Casimir bounds for Ni₈ as a singly bridged double cubane

All 8 sites are Ni²⁺ (s = 1). H = Σ J Sᵢ·Sⱼ over 13 bonds (model values, cm⁻¹):
J = 8 on 1–2, 1–3, 2–3, 4–5, 6–7, 6–8, 7–8
J = −8 on 1–4, 2–4, 3–4, 5–6, 5–7, 5–8
Bound E₀, the lowest of its 6561 energies, by splitting H into solvable pieces.

Bounds are rounded outwards (lower ones down, upper ones up). Gaps come from the printed bounds.

If H is a sum of pieces, E₀ is at least the sum of their lowest eigenvalues. S(A) sums the spins on the sites A, so S(A)² = Σ s(s+1) + 2Σ Sᵢ·Sⱼ. Two such spins of sizes a and b, coupled to c (written a ⊗ b → c), have S(A)·S(B) = [c(c+1) − a(a+1) − b(b+1)]/2. Images are under the 72 symmetries generated by (2 3), (7 8), (6 7), (1 2) and (1 6)(2 7)(3 8)(4 5).

Minimizing each bond, E₀ ≥ −7×8×1×(1 + 1) − 6×8×1×1 = −160. That would need S₁·S(2,3) = −2×2 = −4, below its minimum −3.

A star is a site with some of its neighbours. A linear program shares the couplings among stars:
  4 S₁·S(2,3) ≥ −4×1×(2 + 1) = −12; likewise S₂·S(1,3), S₃·S(1,2), S₆·S(7,8), S₇·S(6,8) and S₈·S(6,7)
  −8 S₁·S₄ ≥ −8×1×1 = −8; likewise S₂·S₄, S₃·S₄, S₅·S₆, S₅·S₇ and S₅·S₈
  8 S₄·S₅ ≥ −8×1×(1 + 1) = −16
Pairs in several pieces get their full J: 2×4 = 8 on 1–2 (and pairs equivalent by symmetry). So E₀ ≥ −6×12 − 6×8 − 16 = −136. No weights do better: ⟨Sᵢ·Sⱼ⟩ = −1.5 on 1–2, 1–3, 2–3, 6–7, 6–8, 7–8; 1 on 1–4, 2–4, 3–4, 5–6, 5–7, 5–8; −2 on 4–5 obeys all such inequalities at this energy. But it makes S(1,2,3)² = 6 + 2×(−3×1.5) = −3, below its minimum 0.

Adding triangles and tetrahedra:
  4 S(1,2,3)² ≥ 0; likewise S(6,7,8)²
  −8 S₁·S₄ ≥ −8×1×1 = −8; likewise S₂·S₄, S₃·S₄, S₅·S₆, S₅·S₇ and S₅·S₈
  8 S₄·S₅ ≥ −8×1×(1 + 1) = −16
Subtract the squares' s(s+1) terms, 24×2 = 48. So E₀ ≥ −6×8 − 16 − 48 = −112. Bicliques such as S(1,2)·S(3,4) gain nothing.

S(A)², S(B)² and S(A)·S(B) commute, so mixed pieces are solvable too, bonded or not:
  −8 S₄·S(1,2,3) + 4 S(1,2,3)² is least at 1 ⊗ 1 → 2: −8×1 + 4×2 = 0 [2 images]
  8 S₄·S₅ ≥ −8×1×(1 + 1) = −16
Subtract the squares' s(s+1) terms, 24×2 = 48. So E₀ ≥ −16 − 48 = −64.

Any state's mean energy bounds E₀ from above. A collinear state with 2, 3, 4, 6 down frustrates 1–4, 2–3, 5–6, 7–8 and gives −9×8 + 4×8 = −40. In a coupled state Sᵢ acts as gᵢS(A) (projection theorem), with g = 1 at first. Joining A to B adds the energy K times the product S(A)·S(B), where K = Σ J gᵢgⱼ over the bonds between them:
  S₁ with S₂, 1 ⊗ 1 → 1: product (2 − 2 − 2)/2 = −1, K = 8, energy −8; g scales by 1/2 and 1/2.
  S₇ with S₈, 1 ⊗ 1 → 1: product (2 − 2 − 2)/2 = −1, K = 8, energy −8; g scales by 1/2 and 1/2.
  S(1,2) with S₃, 1 ⊗ 1 → 0: product (0 − 2 − 2)/2 = −2, K = 2×8×(1/2) = 8, energy −16.
  S₆ with S(7,8), 1 ⊗ 1 → 0: product (0 − 2 − 2)/2 = −2, K = 2×8×(1/2) = 8, energy −16.
  S₄ with S₅, 1 ⊗ 1 → 0: product (0 − 2 − 2)/2 = −2, K = 8, energy −16.
So E₀ ≤ −2×8 − 3×16 = −64, with S = 0.

method | certified E₀ | relative gap to −64.000
13 bonds | ≥ −160.000 | 150%
+ 46 stars | ≥ −136.000 | 113%
+ 10 triangles and tetrahedra | ≥ −112.000 | 75%
+ 6 bicliques | ≥ −112.000 | 75%
3 pieces as above | ≥ −64.000 | 0
SDP, ⟨O†O⟩ ≥ 0 for O linear in the spins (5 moments, <0.1 s) | ≥ −80.001 | 25%
SDP, O quadratic (37 moments, <0.1 s) | ≥ −64.311 | 0.49%
collinear | ≤ −40.000 | 38%
coupled | ≤ −64.000 | 0

The bounds meet: E₀ = −64 cm⁻¹ exactly, and the coupled state minimizes every piece of the last split at once.